A one-dimensional cluster A₂BC with contact forces

The real line holds two bosons A of mass 1, one particle B of mass 5 and a fixed centre C. H = Σpᵢ²/2mᵢ + Σgᵢⱼδ(xᵢ − xⱼ) over six pairs (ħ = 1), where g(AA) = −1, g(AB) = −1, g(AC) = 0 and g(BC) = −1. Is A₂BC stable, and where is the bottom E of its spectrum?

Decimal bounds, including those on the margin of stability, are rounded outwards (lower ones down, upper ones up). Percentages come from the printed bounds.

A pair of reduced mass μ has the cusp exp(−κ|x|), with κ = −μg: κ(AA) = 1 × 1/2 = 1/2, κ(AB) = 1 × 5/6 = 5/6, κ(AC) = 0 × 1 = 0 and κ(BC) = 1 × 5 = 5. So A₂ is bound at −½ × 1/2 × 1 = −1/4, AB is bound at −½ × 5/6 × 1 = −5/12 and BC is bound at −½ × 5 × 1 = −5/2.

Share each particle's kinetic energy equally among its attractive pairs (two for A, three for B), which then have reduced masses μ(AA) = 1, μ(AB) = 30/17 and μ(BC) = 15. That gives E ≥ −Σμg²/2 = −166/17 ≥ −9.7648.

Barta: E is at least the least Hψ/ψ of any positive ψ. The product ψ of the six cusps cancels every δ, and decays in each gap at the rate a = Σκ of the pairs spanning it. With vᵢ = −∂ᵢ ln ψ/mᵢ, the six orderings up to reflection have
ordering | a | v | Hψ/ψ = −Σ½mv² | probability
AABC | 4/3, 5/3, 5 | −4/3, −1/3, −2/3, 0 | −8/9 − 1/18 − 10/9 = −37/18 | 4/13
AACB | 4/3, 5/3, 20/3 | −4/3, −1/3, 0, 4/3 | −8/9 − 1/18 − 40/9 = −97/18 | 3/13
ABAC | 4/3, 19/3, 5 | −4/3, −1, 4/3, 0 | −8/9 − 5/2 − 8/9 = −77/18 | 20/247
ABCA | 4/3, 19/3, 4/3 | −4/3, −1, 0, 4/3 | −8/9 − 5/2 − 8/9 = −77/18 | 75/247
ACAB | 4/3, 19/3, 20/3 | −4/3, 0, −1/3, 4/3 | −8/9 − 1/18 − 40/9 = −97/18 | 15/247
BAAC | 20/3, 19/3, 5 | −4/3, 1/3, 4/3, 0 | −40/9 − 1/18 − 8/9 = −97/18 | 4/247
The least value, in AACB, ACAB and BAAC, proves E ≥ −97/18 ≥ −5.3889. The probabilities go as 1/Πa, and averaging gives E ≤ −307/78 ≤ −3.9358.

The v need not be a gradient. Squaring ∂ᵢ + mᵢvᵢ proves E ≥ −max Σ½mv² whenever the separation speeds of two neighbours, before and after their exchange, add up to at least −2g: 2 for AA, 2 for AB, 0 for AC and 2 for BC. The centre C keeps v = 0. The optimum rounds to this, with v reversed and negated in mirror images.
ordering | v | Σ½mv²
AABC | −1.84, −0.84, −0.91, 0 | 4.11585
AACB | −1.44, −0.44, 0, 1.09 | 4.10385
ABAC | −1.62, −0.94, 1.13, 0 | 4.15965
ABCA | −1.4, −1, 0, 1.13 | 4.11845
ACAB | −1.15, 0, −0.44, 1.16 | 4.12205
BAAC | −1.17, 0.15, 1.15, 0 | 4.09475
In ABCA, for instance, AB has 0.4 + 1.6 = 2 with BACA, BC has 1 + 1 = 2 with ACBA and CA has 1.13 − 1.13 = 0 with ABAC. Hence E ≥ −4.15965.

For an upper bound, let the rate in a gap depend freely on the two groups that it separates: a = 1.4 for A–ABC, 6.2 for B–A₂C, 5.7 for C–A₂B, 2 for A₂–BC and 6.3 for AB–AC.
ordering | probability | v | Σ½mv² | contacts Σga
AABC | 0.2569 | −1.4, −0.6, −0.74, 0 | 2.529 | −1.4 − 2 − 5.7 = −9.1
AACB | 0.2362 | −1.4, −0.6, 0, 1.24 | 5.004 | −1.4 − 6.2 = −7.6
ABAC | 0.0815 | −1.4, −0.98, 0.6, 0 | 3.561 | −1.4 − 6.3 = −7.7
ABCA | 0.3320 | −1.4, −0.98, 0, 1.4 | 4.361 | −1.4 − 6.3 = −7.7
ACAB | 0.0750 | −1.4, 0, 0.1, 1.24 | 4.829 | −6.2
BAAC | 0.0184 | −1.24, −0.1, 0.6, 0 | 4.029 | −6.2 − 6.3 = −12.5
The unrounded entries give E ≤ −4.0059, and sums of 3, 8 and 24 such functions, with identical particles told apart and then symmetrized, give −4.0282, −4.0526 and −4.0618 (1.3 s).

Against E ≤ −4.0618, relative gaps are 140% for shared kinetic energy, 33% for Barta and 1.4% for the unrounded v, whose bound is −4.1174 (10 ms). Uncertified, the optimum's multipliers (and the trial state) give probability 0.368 (0.353) to ABCA, 0.251 (0.248) to AACB and 0.189 (0.225) to AABC, the trial state's three likeliest orderings, while ⟨δ⟩ is 0.84 (0.82) for AA, 1.15 (1.11) for AB, 0.99 (1.01) for AC and 5.09 (5.06) for BC.

The same bound on the fragments gives thresholds of at least −2.9847 for A + ABC, −11/4 for A₂ + BC, at least −1.4497 for C + A₂B, −5/12 for AB + AC and at least −0.2501 for B + A₂C. So A₂BC is stable, by at least 1.0771, or about 27% of |E|.